Confinement by zero-point motion across flat valleys

(a) A particle in four dimensions has H = −∇² + V with V = x²y²/2 + 18x²z² + 8x²u² + y²z²/2 + y²u²/2 (ħ²/2m = 1). E₀ is its lowest energy. V vanishes along every axis. Show that the spectrum is discrete all the same, and enclose E₀.
(b) As in (a), with V = 18x²y² + 18x²z² + 8x²u² + y²z²/2 + y²u²/2.

Bounds are rounded outwards (lower ones down, upper ones up), and the constant 1.018 is rounded down. Percentage gaps come from the rounded numbers as printed.

(a) Split each term 2kx²y² of V into equal halves. One borrows a share s of y's kinetic energy, with −s∂²/∂y² + kx²y² ≥ √(sk)|x|, and the other borrows likewise from x. What is left separates, and −μ∂²/∂x² + g|x| ≥ 1.018(μg²)^(1/3) by the first zero of Ai′. That operator has a discrete spectrum, so H has too.

Let x lend 9/64, y lend 9/64, z lend 1/4 and u lend 1/4 to each term that contains it. Then
  x: μ = 1 − 3(9/64) = 37/64, g = √((9/64)·(1/4)) + √((1/4)·9) + √((1/4)·4) = 3/16 + 3/2 + 1 = 43/16, μg² = 68413/16384
  y: μ = 1 − 3(9/64) = 37/64, g = √((9/64)·(1/4)) + √((1/4)·(1/4)) + √((1/4)·(1/4)) = 3/16 + 1/4 + 1/4 = 11/16, μg² = 4477/16384
  z: μ = 1 − 2(1/4) = 1/2, g = √((9/64)·9) + √((9/64)·(1/4)) = 9/8 + 3/16 = 21/16, μg² = 441/512
  u: μ = 1 − 2(1/4) = 1/2, g = √((9/64)·4) + √((9/64)·(1/4)) = 3/4 + 3/16 = 15/16, μg² = 225/512
so E₀ ≥ 1.018[(68413/16384)^(1/3) + (4477/16384)^(1/3) + (441/512)^(1/3) + (225/512)^(1/3)] > 4.04.

Upper bound. Let ψ² be Gaussian with variances (α, β, δ, ε) and mean 0, so that its kinetic energy is 1/(4α) + 1/(4β) + 1/(4δ) + 1/(4ε). Here ⟨V⟩ = αβ/2 + 18αδ + 8αε + βδ/2 + βε/2. With α = 1/6, β = 5/6, δ = 1/4 and ε = 1/3, E₀ ≤ (3/2 + 3/10 + 1 + 3/4) + (5/72 + 3/4 + 4/9 + 5/48 + 5/36) = 3641/720 < 5.06.

So 4.04 ≤ E₀ ≤ 5.06, a gap of 20% of the upper bound.

(b) Let x lend 4/25, y lend 4/25, z lend 1/4 and u lend 1/4 to each term that contains it. Then
  x: μ = 1 − 3(4/25) = 13/25, g = √((4/25)·9) + √((1/4)·9) + √((1/4)·4) = 6/5 + 3/2 + 1 = 37/10, μg² = 17797/2500
  y: μ = 1 − 3(4/25) = 13/25, g = √((4/25)·9) + √((1/4)·(1/4)) + √((1/4)·(1/4)) = 6/5 + 1/4 + 1/4 = 17/10, μg² = 3757/2500
  z: μ = 1 − 2(1/4) = 1/2, g = √((4/25)·9) + √((4/25)·(1/4)) = 6/5 + 1/5 = 7/5, μg² = 49/50
  u: μ = 1 − 2(1/4) = 1/2, g = √((4/25)·4) + √((4/25)·(1/4)) = 4/5 + 1/5 = 1, μg² = 1/2
so E₀ ≥ 1.018[(17797/2500)^(1/3) + (3757/2500)^(1/3) + (49/50)^(1/3) + (1/2)^(1/3)] > 4.94.

Upper bound. Here ⟨V⟩ = 18αβ + 18αδ + 8αε + βδ/2 + βε/2. With α = 1/8, β = 1/3, δ = 1/3 and ε = 1/2, E₀ ≤ (2 + 3/4 + 3/4 + 1/2) + (3/4 + 3/4 + 1/2 + 1/18 + 1/12) = 221/36 < 6.14.

So 4.94 ≤ E₀ ≤ 6.14, a gap of 20% of the upper bound.